Exact dimer ground states of a spin-½ chain with two dimers per cell

Each cell n ∈ ℤ has spins aₙ, bₙ, cₙ and dₙ of length ½ (ħ = 1), in that order. With Tₙ = aₙ + bₙ and Uₙ = cₙ + dₙ,

H = D + λV, D = Σₙ [0.5 Tₙ² + Uₙ²], V = Σₙ [bₙ·Uₙ + 2 bₙ₊₁·Uₙ].

Singlets on these dimers have energy 0. Bracket the range −λ₋ ≤ λ ≤ λ₊ in which no state is lower.

Bounds are rounded outwards (lower ones down, upper ones up). Percentages come from the printed bounds.

If C is a spin, or a sum of spins, outside a dimer of total spin T, and has length at most ℓ, then −r T²/2 ≤ C·T ≤ ℓ T²/2, with r = 1 for ℓ = ½ and ℓ + 1 otherwise, the triplet being the worst case. H ≥ 0 as long as each dimer's term in D pays for its terms in λV.

For λ > 0, the terms of V, grouped by dimer, obey (bₙ + bₙ₊₁)·Uₙ + bₙ₊₁·Uₙ ≥ −(2 + 1) Uₙ²/2, so λ₊ ≥ 2/3. H is also the sum of the translates of

0.5 T₂² + U₁² + λ[b₁·U₁ + 2 b₂·U₁],

which on b₁…b₂ first turns negative at |λ| = 0.8779 for total spin ½ and 1.5104 for 3/2 (and no sooner for any other), so λ₊ ≥ 0.877.

Any state with ⟨λV⟩ < 0 wins once |λ| > ⟨D⟩/|⟨V⟩|. Trial states that gained little or nothing are left out. As a product state that repeats every two cells, couple a₁ + c₁ (spin 1) with b₁ to total spin ½, pointing up, so that, for example, ⟨a₁·b₁⟩ = −1/2, ⟨aᶻ₁⟩ = 1/3 and ⟨bᶻ₁⟩ = −1/6; couple d₁ with b₂ to a singlet, so that ⟨d₁·b₂⟩ = −3/4; likewise c₂ with d₂; point a₂ up. Per cell this has ⟨D⟩ = 5/4 and ⟨V⟩ = −1, so λ₊ ≤ 5/4. The best state of a finite run, with singlets elsewhere, gives λ₊ ≤ 1.0595 on a₁…b₂ (total spin 1). Sharing each term among its copies in a cluster, equally or optimally, gives these lower bounds on λ₊:

best cluster tried of each length | equal shares | optimized | short of 1.0595 by | time
b₁…b₂ | 0.877 | 0.877 | 17% | 0.02 s
c₁…d₂ | 0.780 | 1.031 | 2.7% | 0.02 s
b₁…d₂ | 0.627 | 1.032 | 2.6% | 0.02 s
c₁…b₃ | 0.805 | 1.0369 | 2.1% | 0.04 s
b₁…b₃ | 0.877 | 1.037 | 2.1% | 0.06 s
c₁…d₃ | 0.804 | 1.045 | 1.4% | 0.1 s
b₁…d₃ | 0.724 | 1.046 | 1.3% | 0.5 s
c₁…b₄ | 0.918 | 1.048 | 1.1% | 2 s

So 1.048 ≤ λ₊ ≤ 1.0595. The lower bound comes from the row c₁…b₄, and the upper from the finite run a₁…b₂, by separate certificates that are not printed.

For λ < 0, the terms of −V, grouped by dimer, obey −(bₙ + bₙ₊₁)·Uₙ − bₙ₊₁·Uₙ ≥ −(1 + 1/2) Uₙ²/2, so λ₋ ≥ 4/3. H is also the sum of the translates of

0.5 T₂² + (2/3) U₁² + (1/3) U₂² + λ[b₂·U₂ + 2 b₂·U₁],

which on c₁…d₂ first turns negative at |λ| = 7.5826 for total spin 0, 1.6243 for 1, 1.57199 for 2 and 2.0000 for 3, so λ₋ ≥ 1.571.

As a product state that repeats every cell, point a₁ up and b₁, c₁, d₁ down. Per cell this has ⟨D⟩ = 5/2 and ⟨V⟩ = 3/2, so λ₋ ≤ 5/3. Finite runs give λ₋ ≤ 1.6639 on a₁…b₃ (total spin 2). Matrix-product states of bond dimension χ give λ₋ ≤ 2.3490/1.4726 ≤ 1.5952 (χ = 4) and 2.3298/1.4625 ≤ 1.5931 (χ = 8). Clusters give these lower bounds on λ₋:

best cluster tried of each length | equal shares | optimized | short of 1.5931 by | time
b₁…b₂ | 1.542 | 1.542 | 3.2% | 0.01 s
c₁…d₂ | 1.280 | 1.5719 | 1.3% | 0.01 s
b₁…d₂ | 1.0269 | 1.573 | 1.3% | 0.02 s
c₁…b₃ | 1.300 | 1.577 | 1.0% | 0.03 s
b₁…b₃ | 1.542 | 1.5789 | 0.89% | 0.05 s
c₁…d₃ | 1.249 | 1.5837 | 0.59% | 0.1 s
b₁…d₃ | 1.223 | 1.5839 | 0.58% | 0.6 s
c₁…b₄ | 1.431 | 1.5861 | 0.44% | 3 s

So 1.5861 ≤ λ₋ ≤ 1.5931. The lower bound comes from the row c₁…b₄, and the upper from the state with χ = 8, by separate certificates that are not printed.